Lattice gas on the square-octagon lattice, with V₁, V₂, V₄ and W

The infinite square-octagon lattice consists of the integer points (x, y) with exactly one coordinate divisible by 3, with metric R² = x² + y². Each site has an occupation n = 0 or 1, and H = Σ V nᵢnⱼ + Σ W nᵢnⱼnₖ, counting each pair once, with couplings labelled by symmetry class. W acts on every image of the triangle (1,0), (2,0), (0,1) (2 per site).

class | R² | example | pairs per site
1 | 1 | (1,0) to (2,0) | 1/2
2 | 2 | (1,0) to (0,1) | 1
4 | 5 | (2,0) to (0,1) | 2

Bound the least energy per site E₀ at each density θ from 0 to 1, for (V₁, V₂, V₄, W) = (4, 2, 1, 1), (6, 3, 1, 2), (4, 4, 1, 1), (20, 2, 7, 2) and (4, 3, 4, 1).

With spatial averages θ = ⟨n⟩, P = ⟨nᵢnⱼ⟩ and T = ⟨nᵢnⱼnₖ⟩, the energy per site is E = (1/2)V₁P₁ + V₂P₂ + 2V₄P₄ + 2WT. An inequality that holds in every state of a small cluster can be averaged over all the cluster's symmetry images. That makes it a linear constraint on these moments in any configuration, periodic or not. Below, a, b, c, … are the values on a cluster's sites, in order, and brackets give the classes of their pairs. Coexisting domains of two structures attain the chord between their points (θ, E). Kanamori's method proves a chord to be E₀ by writing E minus the chord as a sum of nonnegative terms.

For (4, 2, 1, 1), E = 2P₁ + 2P₂ + 2P₄ + 2T. A search of periodic cells suggests these structures, with moments (θ, P₁, P₂, P₄, T):
I: the empty lattice; (0, 0, 0, 0, 0); E = 0
II: particles only where y ≡ 1 mod 3 (4-site cell); (1/4, 0, 0, 0, 0); E = 0
III: particles only where 2x + 3y ≡ 0, 2 mod 6 (8-site cell); (3/8, 0, 0, 1/8, 0); E = 1/4
IV: vacancies only where 2x + 3y ≡ 0, 2 mod 6 (8-site cell); (5/8, 1/4, 1/4, 3/8, 0); E = 7/4
V: vacancies only where x ≡ 2 mod 3 (4-site cell); (3/4, 1/2, 1/2, 1/2, 1/4); E = 7/2
VI: the full lattice; (1, 1, 1, 1, 1); E = 8

Chord I–II is exact, as E = 2P₁ + 2P₂ + 2P₄ + 2T ≥ 0.
On the 6-site cluster a (1,0), b (2,0), c (0,1), d (3,1), e (0,2), f (1,3), add these lines, whose means follow the arrows:
  −(a + b + c + e) → −4θ
  ab + ce → 2P₁
  ac + bd + ef → 3P₂
  ad + ae + bc + cf → 4P₄
  be − df → 0, in a further class 5, with R² = 8
  −(abc + abd + ace + cef) → −4T
Over 2⁶ states the least sum is −1, so L₁ = 1 − 4θ + 2P₁ + 3P₂ + 4P₄ − 4T ≥ 0.
Chord II–III is exact, as E − (2θ − 1/2) = (1/2)L₁ + P₁ + (1/2)P₂ + 4T ≥ 0.
On the triangle a (1,0), b (2,0), c (0,1) [ab in class 1; ac in 2; bc in 4; abc in T], L₂ = ⟨(1−a)(1−b)(1−c)⟩ = 1 − 3θ + P₁ + P₂ + P₄ − T ≥ 0.
Chord III–IV is exact, as E − (6θ − 2) = 2L₂ + 4T ≥ 0.
On (1,0), (2,0) [in class 1], L₃ = ⟨(1−a)(1−b)⟩ = 1 − 2θ + P₁ ≥ 0.
On (1,0), (2,0), (0,1) [ab in 1; bc in 4; abc in T], L₄ = ⟨b(1−a)(1−c)⟩ = θ − P₁ − P₄ + T ≥ 0.
On the sites of L₁, add:
  −(b + e) → −2θ
  −(ab + ce) → −2P₁
  −ac → −P₂
  be − df → 0, in class 5
  abc + abd + ace + cef → 4T
Over 2⁶ states the least sum is −2, so L₅ = 2 − 2θ − 2P₁ − P₂ + 4T ≥ 0.
Chord IV–V is exact, as E − (14θ − 7) = 3L₂ + 2L₃ + L₄ + L₅ ≥ 0.
On (2,0), (0,1) [in class 4], L₆ = ⟨(1−a)(1−b)⟩ = 1 − 2θ + P₄ ≥ 0.
Chord V–VI is exact, as E − (18θ − 10) = 2L₂ + 4L₃ + 4L₄ + 4L₆ ≥ 0.

So at chemical potential μ the ground state has θ = 1/4 for 0 < μ < 2, θ = 3/8 for 2 < μ < 6, θ = 5/8 for 6 < μ < 14 and θ = 3/4 for 14 < μ < 18. A linear program at fixed θ also bounds E₀, starting from the range that the one-site moment leaves each term alone (Fréchet's inequalities). The table gives its bound at the θ of II, III, IV and V as larger clusters are admitted, and the worst gap there, relative to the 277/256 by which IV beats a random arrangement with the same θ, which has E = 725/256.

θ | 1/4 | 3/8 | 5/8 | 3/4 | gap
each term alone (Fréchet) | 0 | 0 | 3/2 | 7/2 | 23%
plus L on ≤ 3 sites | 0 | 1/4 | 7/4 | 7/2 | 0
plus L on ≤ 6 sites | 0 | 1/4 | 7/4 | 7/2 | 0

For (6, 3, 1, 2), E = 3P₁ + 3P₂ + 2P₄ + 4T. The candidates are:
I: θ = 0, E = 0
II: θ = 1/4, E = 0
III: θ = 3/8, E = 1/4
VII: particles only where 3x + y ≡ 0, 1, 5 mod 6 (8-site cell); (1/2, 0, 0, 1/2, 0); E = 1
IV: θ = 5/8, E = 9/4
V: θ = 3/4, E = 5
VI: θ = 1, E = 12

Chord I–II is exact, as E = 3P₁ + 3P₂ + 2P₄ + 4T ≥ 0.
Chord II–III is exact, as E − (2θ − 1/2) = (1/2)L₁ + 2P₁ + (3/2)P₂ + 6T ≥ 0.
Chord III–VII is exact, as E − (6θ − 2) = 2L₂ + P₁ + P₂ + 6T ≥ 0.
Chord VII–IV is exact, as E − (10θ − 4) = 3L₂ + L₃ + L₄ + 6T ≥ 0.
Chord IV–V is exact, as E − (22θ − 23/2) = (9/2)L₂ + 4L₃ + (5/2)L₄ + (3/2)L₅ ≥ 0.
Chord V–VI is exact, as E − (28θ − 16) = 3L₂ + 7L₃ + 7L₄ + 6L₆ ≥ 0.
So θ = 1/4 for 0 < μ < 2, θ = 3/8 for 2 < μ < 6, θ = 1/2 for 6 < μ < 10, θ = 5/8 for 10 < μ < 22 and θ = 3/4 for 22 < μ < 28. At θ = 5/8 the linear program's bound, with Fréchet's inequalities always kept, drops from 9/4 to 2 without L₂. No other single L matters there.

For (4, 4, 1, 1), E = 2P₁ + 4P₂ + 2P₄ + 2T. The candidates are:
I: θ = 0, E = 0
II: θ = 1/4, E = 0
III: θ = 3/8, E = 1/4
VIII: particles only where x ≡ 0 mod 3 (4-site cell); (1/2, 1/2, 0, 0, 0); E = 1
IV: θ = 5/8, E = 9/4
V: θ = 3/4, E = 9/2
VI: θ = 1, E = 10

Chord I–II is exact, as E = 2P₁ + 4P₂ + 2P₄ + 2T ≥ 0.
Chord II–III is exact, as E − (2θ − 1/2) = (1/2)L₁ + P₁ + (5/2)P₂ + 4T ≥ 0.
Chord III–VIII is exact, as E − (6θ − 2) = 2L₂ + 2P₂ + 4T ≥ 0.
Chord VIII–IV is exact, as E − (10θ − 4) = 4L₂ + 2L₄ + 4T ≥ 0.
Chord IV–V is exact, as E − (18θ − 9) = 5L₂ + 2L₃ + 3L₄ + L₅ ≥ 0.
Chord V–VI is exact, as E − (22θ − 12) = 4L₂ + 4L₃ + 6L₄ + 4L₆ ≥ 0.
So θ = 1/4 for 0 < μ < 2, θ = 3/8 for 2 < μ < 6, θ = 1/2 for 6 < μ < 10, θ = 5/8 for 10 < μ < 18 and θ = 3/4 for 18 < μ < 22. At θ = 5/8 the linear program's bound drops from 9/4 to 2 without L₂. No other single L matters there.

For (20, 2, 7, 2), E = 10P₁ + 2P₂ + 14P₄ + 4T. The candidates are:
I: θ = 0, E = 0
II: θ = 1/4, E = 0
IX: particles only where x + y ≡ 0 mod 2 (8-site cell); (1/2, 0, 1/2, 0, 0); E = 1
V: θ = 3/4, E = 14
VI: θ = 1, E = 30

Chord I–II is exact, as E = 10P₁ + 2P₂ + 14P₄ + 4T ≥ 0.
On a (1,0), b (2,0), c (0,1), d (3,1), e (0,2), f (3,2), add:
  −(a + b + c + d) → −4θ
  ab + ce + df → 3P₁
  ac + bd → 2P₂
  ad + ae + bc + bf → 4P₄
  cd − ef → 0, in a further class 6′, with R² = 9
  −(abc + abd + ace + bdf) → −4T
Over 2⁶ states the least sum is −1, so L₇ = 1 − 4θ + 3P₁ + 2P₂ + 4P₄ − 4T ≥ 0.
Chord II–IX is exact, as E − (4θ − 1) = L₇ + 7P₁ + 10P₄ + 8T ≥ 0.
On the sites of L₇, add:
  −(c + d) → −2θ
  −ab → −P₁
  −(ac + bd) → −2P₂
  cd − ef → 0, in class 6′
  abc + abd + ace + bdf → 4T
Over 2⁶ states the least sum is −2, so L₈ = 2 − 2θ − P₁ − 2P₂ + 4T ≥ 0.
Chord IX–V is exact, as E − (52θ − 25) = 8L₂ + 5L₃ + 6L₆ + 3L₈ ≥ 0.
Chord V–VI is exact, as E − (64θ − 34) = 2L₂ + 14L₃ + 6L₄ + 18L₆ ≥ 0.
So θ = 1/4 for 0 < μ < 4, θ = 1/2 for 4 < μ < 52 and θ = 3/4 for 52 < μ < 64.

For (4, 3, 4, 1), E = 2P₁ + 3P₂ + 8P₄ + 2T. The candidates are:
I: θ = 0, E = 0
II: θ = 1/4, E = 0
VIII: θ = 1/2, E = 1
V: θ = 3/4, E = 7
VI: θ = 1, E = 15

Chord I–II is exact, as E = 2P₁ + 3P₂ + 8P₄ + 2T ≥ 0.
Chord II–VIII is exact, as E − (4θ − 1) = L₁ + 4P₄ + 6T ≥ 0.
On a (1,0), b (2,0), c (0,1), d (3,1), e (0,2), f (3,2), g (1,3), k (2,3), add:
  −(ab + ce + df + gk) → −4P₁
  −(ac + bd + eg + fk) → −4P₂
  abc + abd + ace + bdf + ceg + dfk + egk + fgk → 8T
Over 2⁸ states the least sum is −2, so L₉ = 1 − 2P₁ − 2P₂ + 4T ≥ 0.
Chord VIII–V is exact, as E − (24θ − 11) = 7L₂ + L₄ + 2L₆ + 2L₉ ≥ 0.
Chord V–VI is exact, as E − (32θ − 17) = 3L₂ + 4L₃ + 5L₄ + 10L₆ ≥ 0.
So θ = 1/4 for 0 < μ < 4, θ = 1/2 for 4 < μ < 24 and θ = 3/4 for 24 < μ < 32.

The searches whose results were kept took 0.8 s.